Bounds on ground-state correlations in the Hubbard model on the square lattice of coupled ladders at n = 1

Spin-½ electrons move on an infinite two-dimensional lattice with sites A and B in each cell. Each cell's bonds, with the far end's cell offset in brackets, are of three types:
  α (in ladders): A–B, with t = 1
  β (in ladders): A–A(0,1), B–B(0,1), with t = 1
  γ (between ladders): B–A(1,0), with t = 0.5
Each site has four bonds.

  H = −Σ_bonds t T_ij + Σ_sites (U/2) q_i²,

with T_ij = Σ_σ (c†_iσ c_jσ + h.c.) and q_i = n_i − 1. Here U = 1. There is n = 1 electron per site, and e is the ground-state energy per site. What can be proved about ⟨q(A00)²⟩ and ⟨T(B00,A10)⟩ and about other local means, in any ground state averaged over the translations and point symmetries of H? Sites are named by position, so B10 is site B of cell (1,0).

Bounds and proved ranges are rounded outwards (lower ends down, upper ends up). Percentages and ratios come from the printed numbers.

Averaging also over spin rotations and the particle–hole symmetry changes none of the means bounded here. The state's expectation values (moments) have the given density, and obey four more kinds of constraint. Minimizing and maximizing a mean over all symmetric moments that do so is a semidefinite program, whose dual certifies the range.

Positivity: ⟨O†O⟩ ≥ 0 for every O on one bond, and for all linear combinations of the following. Operators are taken from windows: those of radius 0 to 3, counted in bonds, around the site A00 hold 1, 5, 13 and 25 sites. The largest supplies c_i; b_i. That of radius 1 supplies S_i; {n_i, n_i²}; c_i c_i; c†_i c_j; c_i c_j; q_i c_j; S_i c_j; c†_i c_j c_j; S_i S_j; c†_i c_j c_k; S_i b_j. Here a pair i, j is a bond; a triple i, j, k is any three connected sites; b_iσ = (2n_i,−σ − 1)c_iσ; S is the spin. Adjoints and all spin components are included. Positivity is also imposed for all O on the sites A00 B00 A01, A00 A01 A02, B00 B01 A10 and A00 B00 A10. These involve 845 moments and give e ≥ −1.3123.

Energy: a ground state lies below every trial state. Uncorrelated sites, filled at random so as to minimize just the on-site terms, have energy 0. A Hartree–Fock state with no appreciable local spins and about equal densities on all sites gives e ≤ −1.2301. Separate strips holding 7/8 of the bonds, in matrix-product states of bond dimension 50, give e ≤ −1.0659. So the moments' energy is held below −1.2301.

Stationarity: ⟨[H, O]⟩ = 0 for every number-conserving O. A search among O of low degree gave 35 independent equations with no new moments, raising the bound to −1.3100. Of three simple examples, the two most violated without stationarity follow. We write P_ij = c†_i↑ c†_i↓ c_j↓ c_j↑ + h.c., X_ij = Σ_σ (c†_iσ c_jσ + h.c.)(n_i,−σ − ½), Y_ij = Σ_σ (c†_iσ c_jσ + h.c.)(n_i,−σ − n_j,−σ)², S_ij = ½ c†_i σ c_j + h.c. (σ being the Pauli matrices) and R_kij = c†_k↑ c†_k↓ (c_i↓ c_j↑ + c_j↓ c_i↑) + h.c.
O = Σ_σ (n_i,−σ − ½) c†_iσ c_jσ − h.c., with i = A12, j = A11, gives after merging equivalent terms
  −1 + 2⟨q(A11)²⟩ − ⟨q(A11) q(A12)⟩ + 4⟨S(A11)·S(A12)⟩ + 2⟨P(A11,A12)⟩ + 0.5⟨Y(A11,A12)⟩ + ⟨X(A11,B12)⟩ + 0.5⟨X(B01,A12)⟩ + ⟨X(A10,A12)⟩ − 0.5⟨q(A12) T(A11,B12)⟩ + 2⟨S(A12)·S(A11,B12)⟩ + ⟨R(A12,A11,B12)⟩ − 0.25⟨q(A12) T(B02,A11)⟩ + ⟨S(A12)·S(B02,A11)⟩ + 0.5⟨R(A12,B02,A11)⟩ − 0.5⟨q(A12) T(A11,A13)⟩ + 2⟨S(A12)·S(A11,A13)⟩ + ⟨R(A12,A11,A13)⟩ = 0.
Without stationarity, the moments found at the lowest and highest ⟨q(A00)²⟩ make it −0.95 and 0.69.
O = Σ_σ (n_i,−σ − ½) c†_iσ c_jσ − h.c., with i = B00, j = A00, gives after merging equivalent terms
  −1 + 2⟨q(A00)²⟩ − ⟨q(A00) q(B00)⟩ + 4⟨S(A00)·S(B00)⟩ + 2⟨P(A00,B00)⟩ + 0.5⟨Y(A00,B00)⟩ + 2⟨X(A00,B01)⟩ + 0.5⟨X(A00,A10)⟩ − ⟨q(B00) T(A00,B01)⟩ + 4⟨S(B00)·S(A00,B01)⟩ + 2⟨R(B00,A00,B01)⟩ − 0.25⟨q(B00) T(A00,A10)⟩ + ⟨S(B00)·S(A00,A10)⟩ + 0.5⟨R(B00,A00,A10)⟩ = 0.
Without stationarity, the moments found at the lowest and highest ⟨q(A00)²⟩ make it −0.62 and 0.34.

Stability: the state is a ground state of H − μN for some chemical potential μ, so ⟨O†[H − μN, O]⟩ ≥ 0. This is imposed for linear combinations of one-site operators from the window of radius 1. Particle–hole symmetry allows μ = 0, so they may add or remove particles. For Hermitian O it is the sum rule ⟨[O, [H, O]]⟩ ≥ 0:
  O = q(A10) gives ⟨T(A10,B10)⟩ + 2⟨T(A10,A11)⟩ + 0.5⟨T(B00,A10)⟩ ≥ 0.

The table has the proved ranges as constraints are added, and then as some are weakened again.
constraints | ⟨q(A00)²⟩ | ⟨T(B00,A10)⟩ | seconds
single bonds and energy | 0.032 to 0.938 | −2.000 to 2.000 | <0.1
positivity and energy | 0.257 to 0.582 | −0.046 to 0.972 | 3
+ stationarity | 0.337 to 0.534 | −0.034 to 0.886 | 3
+ stability | 0.337 to 0.534 | −0.034 to 0.886 | 4
no energy ceiling | 0.227 to 0.590 | −0.466 to 1.208 | 4
no energy ceiling and no stability | 0.000 to 1.000 | −1.551 to 1.550 | 3
For ⟨q(A00)²⟩, stationarity narrows the range by 39%. With no ceiling it is 1.8 times as wide, and there stability cuts 64% of the range. For ⟨T(B00,A10)⟩, stationarity narrows the range by 10%. With no ceiling it is 1.8 times as wide, and there stability cuts 46% of the range.

With all constraints, the proved ranges are these, beside uncertified values.
mean | bonds apart | proved range | best trial state
⟨q(A00)²⟩ | 0 | 0.337 to 0.534 | 0.500
⟨T(B00,A10)⟩ | 1 | −0.034 to 0.886 | 0.357
⟨T(A00,A01)⟩ | 1 | 0.659 to 1.264 | 1.048
⟨T(A00,B00)⟩ | 1 | 0.241 to 1.175 | 0.685
⟨S(A00)·S(A01)⟩ | 1 | −0.256 to 0.008 | −0.103
⟨S(A00)·S(B00)⟩ | 1 | −0.259 to 0.061 | −0.044
⟨S(B00)·S(A10)⟩ | 1 | −0.242 to 0.096 | −0.012
⟨S(A00)·S(A02)⟩ | 2 | −0.380 to 0.140 | 0.000
⟨q(A00) q(A01)⟩ | 1 | −0.279 to 0.062 | −0.137
⟨q(A00) q(B00)⟩ | 1 | −0.244 to 0.126 | −0.059
⟨q(B00) q(A10)⟩ | 1 | −0.228 to 0.186 | −0.016
⟨q(A00) q(A02)⟩ | 2 | −0.372 to 0.353 | 0.000
⟨q(B00) q(B10)⟩ | 2 | −0.471 to 0.471 | 0.000
⟨P(B00,A10)⟩ | 1 | −0.168 to 0.208 | 0.016
⟨P(A00,A01)⟩ | 1 | −0.031 to 0.243 | 0.137
⟨P(A00,B00)⟩ | 1 | −0.110 to 0.220 | 0.059

The sign of the spin correlation is left open for ⟨S(A00)·S(A01)⟩, ⟨S(A00)·S(B00)⟩, ⟨S(B00)·S(A10)⟩ and ⟨S(A00)·S(A02)⟩. The energy itself is known to 6.5% of the 1.2301 gained over the uncorrelated sites: −1.3100 ≤ e ≤ −1.2301.